A rational local energy for a hindered plane rotor

(a) A plane rotor has H = −d²/dθ² + V with V = −(1/4) cos 2θ, on 2π-periodic functions and in units of its rotational constant. E₀ is its lowest energy. Bound E₀ by Barta's inequality, with a polynomial factor in the positive function, and by a trial state.
(b) As in (a), with V = −(1/2) cos 2θ.
(c) As in (a), with V = −9 cos 2θ.

Bounds are rounded outwards (lower ones down, upper ones up). Gaps and percentages come from the rounded numbers as printed.

(a) The ground state has no node, so work among states even in θ. With c = cos θ ∈ [−1, 1], V = 1/4 − c²/2.

If ψ > 0 and U = Hψ/ψ, the energy of any gψ is ∫ψ²(g′² + Ug²), so E₀ ≥ inf U.

Take ψ = 1 + 2c²/15. Then
  ψ′ = −(4c/15) sin θ
  ψ″ = 4/15 − 8c²/15
  U = (−c⁴/15 + c²/15 − 1/60)/(1 + 2c²/15)
  (2c² + 15)(U + 1/60) = 31c²/30 − c⁴ = c²(31/30 − c²) ≥ 0
so E₀ ≥ −1/60 > −0.016667.

Take ψ = 1 + 51c²/400 + 43c⁴/10000. Then
  ψ′ = (−43c³/2500 − 51c/200) sin θ
  ψ″ = −43c⁴/625 − 573c²/1250 + 51/200
  U = (−43c⁶/20000 + 49c⁴/8000 − 389c²/40000 − 1/200)/(1 + 51c²/400 + 43c⁴/10000)
  (43c⁴ + 1275c² + 10000)(U + 1/100) = −43c⁶/2 + 1542c⁴/25 − 169c²/2 + 50 = (28561/800)(c² − 200/169)² + c⁴(20783/800 − 43c²/2) ≥ 0
so E₀ ≥ −1/100 = −0.01.

Upper bound. The mean energy of any trial state is at least E₀. Take ψ = 1 + 2c²/15, so that ψ′ = −(4c/15) sin θ. Averaging over the normalized measure, ⟨cⁿ⁺²⟩/⟨cⁿ⟩ = (n + 1)/(n + 2) and odd moments vanish, so ⟨c²⟩ = 1/2, ⟨c⁴⟩ = 3/8 and ⟨c⁶⟩ = 5/16. Then
  norm = ⟨4c⁴/225 + 4c²/15 + 1⟩ = 1/150 + 2/15 + 1 = 57/50
  kinetic = ⟨−16c⁴/225 + 16c²/225⟩ = −2/75 + 8/225 = 2/225
  potential = ⟨−2c⁶/225 − 29c⁴/225 − 13c²/30 + 1/4⟩ = −1/360 − 29/600 − 13/60 + 1/4 = −4/225
and E₀ ≤ (2/225 − 4/225)/(57/50) = −4/513 < −0.007797.

So −0.010000 ≤ E₀ ≤ −0.007797, a gap of 0.91% of the zero-point energy (0.242). Numerically (uncertified) E₀ ≈ −0.0077992. On the same scale the lower bounds −0.016667 and −0.010000 miss it by 3.7% and 0.91%, and the upper by under 0.001%.

(b) With c = cos θ ∈ [−1, 1], V = 1/2 − c².

Take ψ = 1 + 9c²/32. Then
  ψ′ = −(9c/16) sin θ
  ψ″ = 9/16 − 9c²/8
  U = (−9c⁴/32 + 17c²/64 − 1/16)/(1 + 9c²/32)
  (9c² + 32)(U + 1/16) = 145c²/16 − 9c⁴ = c²(145/16 − 9c²) ≥ 0
so E₀ ≥ −1/16 = −0.0625.

Take ψ = 1 + 4c²/15 + c⁴/60. Then
  ψ′ = (−c³/15 − 8c/15) sin θ
  ψ″ = −4c⁴/15 − 13c²/15 + 8/15
  U = (−c⁶/60 + c⁴/120 − 1/30)/(1 + 4c²/15 + c⁴/60)
  (c² + 6)(c² + 10)(U + 1/30) = −c⁶ + 8c⁴/15 + 8c²/15 = c²(1 − c²)(c² + 7/15) + c²/15 ≥ 0
so E₀ ≥ −1/30 > −0.033334.

Upper bound. Take ψ = 1 + 7c²/24, so that ψ′ = −(7c/12) sin θ. Averaging over the normalized measure, ⟨cⁿ⁺²⟩/⟨cⁿ⟩ = (n + 1)/(n + 2) and odd moments vanish, so ⟨c²⟩ = 1/2, ⟨c⁴⟩ = 3/8 and ⟨c⁶⟩ = 5/16. Then
  norm = ⟨49c⁴/576 + 7c²/12 + 1⟩ = 49/1536 + 7/24 + 1 = 2033/1536
  kinetic = ⟨−49c⁴/144 + 49c²/144⟩ = −49/384 + 49/288 = 49/1152
  potential = ⟨−49c⁶/576 − 623c⁴/1152 − 17c²/24 + 1/2⟩ = −245/9216 − 623/3072 − 17/48 + 1/2 = −385/4608
and E₀ ≤ (49/1152 − 385/4608)/(2033/1536) = −63/2033 < −0.030988.

So −0.033334 ≤ E₀ ≤ −0.030988, a gap of 0.50% of the zero-point energy (0.469). Numerically (uncertified) E₀ ≈ −0.0310394. On the same scale the lower bounds −0.062500 and −0.033334 miss it by 6.7% and 0.49%, and the upper by 0.011%.

(c) With c = cos θ ∈ [−1, 1], V = 9 − 18c².

Take ψ = 1 + 8c². Then
  ψ′ = −16c sin θ
  ψ″ = 16 − 32c²
  U = (−144c⁴ + 86c² − 7)/(1 + 8c²)
  (8c² + 1)(U + 29/4) = −144c⁴ + 144c² + 1/4 = 144c²(1 − c²) + 1/4 ≥ 0
so E₀ ≥ −29/4 = −7.25.

Take ψ = 1 − c² + 4c⁴. It is positive, as 4c⁴ − c² + 1 = 4(c² − 1/8)² + 15/16. Then
  ψ′ = (2c − 16c³) sin θ
  ψ″ = −64c⁴ + 52c² − 2
  U = (−72c⁶ + 118c⁴ − 79c² + 11)/(1 − c² + 4c⁴)
  (4c⁴ − c² + 1)(U + 11/2) = −72c⁶ + 140c⁴ − 169c²/2 + 33/2 = (1 − c²)[72(c² − 17/36)² + 4/9] ≥ 0
so E₀ ≥ −11/2 = −5.5.

Upper bound, from the last function. Averaging over the normalized measure, ⟨cⁿ⁺²⟩/⟨cⁿ⟩ = (n + 1)/(n + 2) and odd moments vanish, so ⟨c²⟩ = 1/2, ⟨c⁴⟩ = 3/8, ⟨c⁶⟩ = 5/16, ⟨c⁸⟩ = 35/128 and ⟨c¹⁰⟩ = 63/256. Then
  norm = ⟨16c⁸ − 8c⁶ + 9c⁴ − 2c² + 1⟩ = 35/8 − 5/2 + 27/8 − 1 + 1 = 21/4
  kinetic = ⟨−256c⁸ + 320c⁶ − 68c⁴ + 4c²⟩ = −70 + 100 − 51/2 + 2 = 13/2
  potential = ⟨−288c¹⁰ + 288c⁸ − 234c⁶ + 117c⁴ − 36c² + 9⟩ = −567/8 + 315/4 − 585/8 + 351/8 − 18 + 9 = −243/8
and E₀ ≤ (13/2 − 243/8)/(21/4) = −191/42 < −4.54.

So −5.50 ≤ E₀ ≤ −4.54, a gap of 24% of the zero-point energy (3.97). Numerically (uncertified) E₀ ≈ −5.033. On the same scale the lower bounds −7.25 and −5.50 miss it by 56% and 12%, and the upper by 12%.